A particle in a wavy disc with the harmonics 3, 4 and 6

A hard wall follows (1.5ρ cos t, ρ sin t), with ρ = 1 + 0.05 cos 3t + 0.1 cos 4t − 0.02 cos 6t. Bound the lowest eigenvalue λ of the continuum −∇² inside.

Bounds, including those on the sums u and v, are rounded outwards (lower ones down, upper ones up). Percentages come from the printed bounds.

The area is 1.509675π, so Faber–Krahn gives λ ≥ 3.830. In polar coordinates, these two sums solve −∇²ψ = k²ψ exactly, for k = 2.02 and 2.12:

u = J₀(2.02r) − 0.08 J₁(2.02r) cos θ + 0.32 J₂(2.02r) cos 2θ + 0.23 J₃(2.02r) cos 3θ + 1.9 J₄(2.02r) cos 4θ − 0.47 J₅(2.02r) cos 5θ − 7.1 J₆(2.02r) cos 6θ
v = J₀(2.12r) − 0.14 J₁(2.12r) cos θ + 0.35 J₂(2.12r) cos 2θ + 0.22 J₃(2.12r) cos 3θ + 1.6 J₄(2.12r) cos 4θ − 0.47 J₅(2.12r) cos 5θ − 5.4 J₆(2.12r) cos 6θ

Along the part of the wall that symmetry doesn't repeat, with each term rounded to three decimals and left out if that gives zero:

t | r, θ | u on the wall | v on the wall
0° | 1.695, 0.0° | −0.368 − 0.014 + 0.150 + 0.087 + 0.366 − 0.035 − 0.161 = 0.025 | −0.391 − 0.014 + 0.156 + 0.088 + 0.350 − 0.042 − 0.157 = −0.010
15° | 1.597, 10.1° | −0.327 − 0.020 + 0.145 + 0.069 + 0.236 − 0.017 − 0.058 = 0.028 | −0.362 − 0.025 + 0.155 + 0.071 + 0.228 − 0.021 − 0.057 = −0.011
30° | 1.350, 21.1° | −0.154 − 0.032 + 0.112 + 0.027 + 0.019 + 0.004 + 0.029 = 0.005 | −0.210 − 0.051 + 0.125 + 0.028 + 0.018 + 0.004 + 0.028 = −0.058
45° | 1.102, 33.7° | 0.096 − 0.037 + 0.049 − 0.007 − 0.066 + 0.005 + 0.015 = 0.055 | 0.036 − 0.062 + 0.057 − 0.008 − 0.066 + 0.007 + 0.015 = −0.021
60° | 1.008, 49.1° | 0.203 − 0.030 − 0.016 − 0.026 − 0.066 + 0.001 − 0.004 = 0.062 | 0.145 − 0.052 − 0.019 − 0.028 − 0.066 + 0.002 − 0.004 = −0.022
75° | 1.056, 68.1° | 0.148 − 0.017 − 0.088 − 0.032 + 0.003 − 0.004 − 0.008 = 0.002 | 0.089 − 0.029 − 0.102 − 0.034 + 0.003 − 0.005 − 0.008 = −0.086
90° | 1.120, 90.0° | 0.076 − 0.130 + 0.100 + 0.017 = 0.063 | 0.016 − 0.149 + 0.099 + 0.017 = −0.017
105° | 1.130, 111.9° | 0.065 + 0.016 − 0.095 + 0.037 + 0.004 + 0.006 − 0.012 = 0.021 | 0.005 + 0.027 − 0.109 + 0.040 + 0.004 + 0.007 − 0.012 = −0.038
120° | 1.123, 130.9° | 0.073 + 0.029 − 0.019 + 0.034 − 0.097 − 0.002 − 0.007 = 0.011 | 0.013 + 0.048 − 0.021 + 0.036 − 0.096 − 0.003 − 0.007 = −0.030
135° | 1.192, 146.3° | −0.002 + 0.035 + 0.053 + 0.009 − 0.087 − 0.008 + 0.023 = 0.023 | −0.062 + 0.057 + 0.061 + 0.009 − 0.086 − 0.009 + 0.022 = −0.008
150° | 1.350, 158.9° | −0.154 + 0.032 + 0.112 − 0.027 + 0.019 − 0.004 + 0.029 = 0.007 | −0.210 + 0.051 + 0.125 − 0.028 + 0.018 − 0.004 + 0.028 = −0.020
165° | 1.493, 169.9° | −0.266 + 0.026 + 0.146 − 0.062 + 0.194 + 0.013 − 0.041 = 0.010 | −0.311 + 0.038 + 0.159 − 0.064 + 0.188 + 0.016 − 0.040 = −0.014
180° | 1.545, 180.0° | −0.298 + 0.023 + 0.155 − 0.076 + 0.282 + 0.024 − 0.100 = 0.010 | −0.339 + 0.032 + 0.168 − 0.078 + 0.273 + 0.029 − 0.098 = −0.013

A fine grid with a bound on the second derivative proves u ≥ 0.0018 and v ≤ −0.0043 on the whole wall. As v(0) = 1, a nodal domain of v lies inside, so λ ≤ 2.12² = 4.4944. If u were negative somewhere inside, that nodal domain would have the level 2.02², and so by Faber–Krahn an area of at least 1.417π. For r ≤ 0.35, |Jₘ(x)| ≤ (x/2)ᵐ/m! gives u ≥ J₀(0.707) − 0.052 > 0. The remaining area 1.387175π is too small. So u is positive, and by Barta λ ≥ 2.02² = 4.0804. Linear programs for the coefficients, which must leave a margin for the gaps in the grid, give:

highest order | lower | upper | gap/upper | time
0 | 2.01 | 5.70 | 65% | 0.2 s
1 | 2.19 | 5.10 | 57% | 0.3 s
2 | 3.31 | 5.04 | 34% | 0.3 s
4 | 4.06 | 4.52 | 10% | 0.5 s
7 | 4.10 | 4.45 | 7.9% | 0.8 s
11 | 4.21 | 4.34 | 3.0% | 1.1 s
17 | 4.245 | 4.302 | 1.3% | 1.3 s

The best lower bound, 4.245, beats Faber–Krahn by 11%.